Lowest level of a polyomino of 15 squares with free and hard walls

· A B C · ·
· D E · · ·
· F G H I ·
J K L M N O

In the union of these 15 unit squares, a particle has the energy ∫|∇ψ|² + ∮αψ², so that ∂ψ/∂n + αψ = 0 on the boundary. Here α = ∞ (hard, ψ = 0) along the right of O; and α = 0 (free, or Neumann) on every other wall. Bound the lowest eigenvalue λ, in the continuum. Then bound the probabilities of some well-occupied squares.

Bounds, including those on probabilities, are rounded outwards (lower ones down, upper ones up). Gaps and the probabilities' ranges come from the printed bounds.

Along a straight run of squares, the energy per unit probability is at least the lowest level of an interval with the same length and end coefficients.

direction | runs | length | α at the ends | level ≥
along x | ABC | 3 | 0, 0 | 0
along x | DE | 2 | 0, 0 | 0
along x | FGHI | 4 | 0, 0 | 0
along x | JKLMNO | 6 | 0, ∞ | 0.0685
along y | ADFK, BEGL | 4 | 0, 0 | 0
along y | C, J, O | 1 | 0, 0 | 0
along y | HM, IN | 2 | 0, 0 | 0

No square's two runs are cheaper than A's, so slicing gives only λ ≥ 0.

From above, try a piecewise bilinear ψ with these corner values:

 · 17 17 17 17  ·  ·
 · 16 16 17 17  ·  ·
 · 16 16 14 11 10  ·
16 16 15 13 11  7  0
16 16 15 13 10  6  0

Summed over A to O, ∫|∇ψ|² = (6 + 4 + 0 + 0 + 24 + 4 + 30 + 40 + 60 + 0 + 6 + 24 + 40 + 102 + 256)/6 = 298/3 and ∫ψ² = (9804 + 10102 + 10404 + 9216 + 8940 + 8932 + 7584 + 5422 + 3450 + 9216 + 8652 + 7068 + 4990 + 2652 + 508)/36 = 26735/9. So λ ≤ 894/26735 ≤ 0.03344.

Hersch's method gives each shared edge its own number p, and adds p∫ψ² over that edge to the energy on one side and −p∫ψ² on the other, which changes nothing in total. Each square then separates into intervals with these Robin coefficients at their ends (α at walls), and λ is at least the lowest square's level. The table gives each interval's two coefficients and its ground state, with rounded constants and coordinates measured within the square, and adds up the exact levels, each rounded down.

square | x ends: ground state | y ends: ground state | level ≥
A | (0, −0.006): cosh(0.0775x) | (0.036, 0): cos(0.189(1−y)) | −0.0061 + 0.0355 = 0.0294
B | (0.006, −0.03): cosh(0.156x + 0.038) | (0.055, 0): cos(0.232(1−y)) | −0.0244 + 0.0540 = 0.0296
C | (0.03, 0): cos(0.172(1−x)) | (0, 0): 1 | 0.0297
D | (0, 0.022): cos(0.148x) | (0.045, −0.036): cos(0.0858y − 0.48) | 0.0218 + 0.0073 = 0.0291
E | (−0.022, 0): cosh(0.149(1−x)) | (0.114, −0.055): cos(0.227y − 0.46) | −0.0222 + 0.0517 = 0.0295
F | (0, 0.056): cos(0.234x) | (0.021, −0.045): cosh(0.159y + 0.13) | 0.0549 − 0.0252 = 0.0297
G | (−0.056, 0.191): cos(0.345x + 0.16) | (0.03, −0.114): cosh(0.300y + 0.10) | 0.1189 − 0.0900 = 0.0289
H | (−0.191, 0.21): sinh(0.145(1−x) + 0.85) | (0.051, 0): cos(0.224(1−y)) | −0.0210 + 0.0501 = 0.0291
I | (−0.21, 0): cosh(0.475(1−x)) | (0.279, 0): cos(0.505(1−y)) | −0.2256 + 0.2548 = 0.0292
J | (0, 0.03): cos(0.172x) | (0, 0): 1 | 0.0297
K | (−0.03, 0.084): cos(0.225x + 0.13) | (0, −0.021): cosh(0.145y) | 0.0505 − 0.0212 = 0.0293
L | (−0.084, 0.158): cos(0.243x + 0.33) | (0, −0.03): cosh(0.174y) | 0.0592 − 0.0304 = 0.0288
M | (−0.158, 0.288): cos(0.285x + 0.51) | (0, −0.051): cosh(0.228y) | 0.0809 − 0.0519 = 0.0290
N | (−0.288, 0.99): sin(0.580(1−x) + 0.53) | (0, −0.279): cosh(0.554y) | 0.3363 − 0.3070 = 0.0293
O | (−0.99, ∞): sin(0.173(1−x)) | (0, 0): 1 | 0.0299

Hence λ ≥ 0.0288, set by L. Subdividing tightens this. Each row below uses the optimal p on its grid for the lower bound, and Rayleigh–Ritz with piecewise biquadratic functions for the upper one. Graded parts grow as 1:3:5:… from both ends.

parts per side | numbers p | functions | lower | upper | gap/upper | time
1 | 19 | 80 | 0.0294 | 0.0311 | 5.5% | 10 ms
2 equal | 98 | 280 | 0.03020 | 0.03087 | 2.2% | 20 ms
4 graded | 436 | 1040 | 0.03058 | 0.03078 | 0.65% | 30 ms
8 graded | 1832 | 4000 | 0.030705 | 0.030755 | 0.16% | 0.1 s
16 graded | 7504 | 15680 | 0.030739 | 0.030753 | 0.046% | 0.6 s

Add a potential ±v where the ground state has probability P. As a trial state it gives λ(±v) ≤ λ ± vP, so with λ ≤ 0.030753, Hersch's lower bounds on λ(+v) and λ(−v) confine P.

place | v | λ(+v) ≥ | λ(−v) ≥ | proved range of P | best trial state
C | 0.01 | 0.031700 | 0.029737 | 9.4% to 10.2% | 9.8%
B | 0.02 | 0.032601 | 0.028819 | 9.2% to 9.7% | 9.5%
A | 0.02 | 0.032583 | 0.028832 | 9.1% to 9.7% | 9.4%
D | 0.02 | 0.032480 | 0.028959 | 8.6% to 9.0% | 8.8%